The mixture A₅B₃ in a three-dimensional trap, with Coulomb forces

Five bosons A of mass 2 and three bosons B of mass 3 move in ℝ³, each with p²/2m + ½mx² (ħ = ω = 1). A pair at distance r has V = 1/r for AA, V = 0.5/r for AB and V = 0.25/r for BB. E is the ground-state energy.

Bounds, including those on the pairs' levels, are rounded outwards (lower ones down, upper ones up). The gap and its percentage come from the printed numbers.

The total mass is 10 + 9 = 19. Post's identity makes H − 3/2 a sum of pair terms ½wp² + ½kr² + V, with k = mm′/19 and w = (m + m′)²/(19mm′). Bazley's projection certifies their levels.
pair | number | k | w | √(wk) | first order | level ≥
AA | 10 | 4/19 | 4/19 | 0.2105 | 0.3158 + 1.1284 | 1.0826
AB | 15 | 6/19 | 25/114 | 0.26316 | 0.3947 + 0.6180 | 0.8906
BB | 3 | 9/19 | 4/19 | 0.3158 | 0.4737 + 0.3455 | 0.7808
So E ≥ 1.5 + 10 × 1.0826 + 15 × 0.8906 + 3 × 0.7808 = 28.0274.

The internal kinetic energy of A₅ and B₃ can be reshared, since any normalized mix of pᵢ − P/N, pⱼ − P′/N′ and two species' relative momentum is conjugate to r, with P and P′ their total momenta. A share s from N bosons of total mass M gives like pairs w = 4s/M, and n unlike pairs √w = Σ√(s(N − 1)²/Mn) + √((M + M′)²/19MM′n). A gives 0.48 (was 10/19) to AA and 0.52 (was 9/19) to AB; B gives 0.46 (was 10/19) to AB and 0.54 (was 9/19) to BB (0.57 s to optimize).
pair | w, rounded down | √(wk) | first order | level ≥
AA | 0.48 × 2/5 ≥ 0.19200 | 0.20105 | 0.3016 + 1.1547 | 1.0737
AB | [√(0.52 × 8/75) + √(0.46 × 4/135) + √(19/1350)]² ≥ 0.22174 | 0.2646 | 0.3969 + 0.6163 | 0.8921
BB | 0.54 × 4/9 ≥ 0.24000 | 0.3372 | 0.5058 + 0.3344 | 0.8059
Now E ≥ 1.5 + 10 × 1.0737 + 15 × 0.8921 + 3 × 0.8059 = 28.0362.

From above take exp(−½Σar²), with a = 0.052 for AA, 0.2 for AB and 0.36 for BB. A pair has ⟨r²⟩ = (3/2)R and ⟨1/r⟩ = 2/√(πR), where R is its resistance in a network of conductances a. Modes within A have stiffness 5 × 0.052 + 3 × 0.2 = 0.86 and within B have stiffness 5 × 0.2 + 3 × 0.36 = 2.08. Energies are rounded up.
pair | R | (3/4)a(1/m + 1/m′) | (3/4)kR | ⟨V⟩ | all such pairs
AA | 2/0.86 ≈ 2.3256 | 0.0390 | 0.3672 | 0.7400 | 11.4620
AB | (4/5)/0.86 + (2/3)/2.08 + 1/3.000 ≈ 1.584 | 0.1250 | 0.3752 | 0.4483 | 14.2275
BB | 2/2.08 ≈ 0.9615 | 0.1800 | 0.3416 | 0.2877 | 2.4279
With the centre of mass, E ≤ 29.6174.

So 28.0362 ≤ E ≤ 29.6174. The gap 1.5812 is 11% of the trial state's Σ|⟨V⟩| = 15.0, and resharing gained little. Gaussians of the unrounded widths overshoot the reshared levels by totals of 0.9542 for AA, 0.5458 for AB and 0.0318 for BB, leaving 0.0494 for the trial state's extra kinetic energy and rounding.

Scaling every V gives:
V for AB | A's share to AB | Post | reshared | upper
0.1/r | 0.54 | 15.968 | 15.978 | 16.098
2/r | 0.49 | 58.048 | 58.047 | 65.610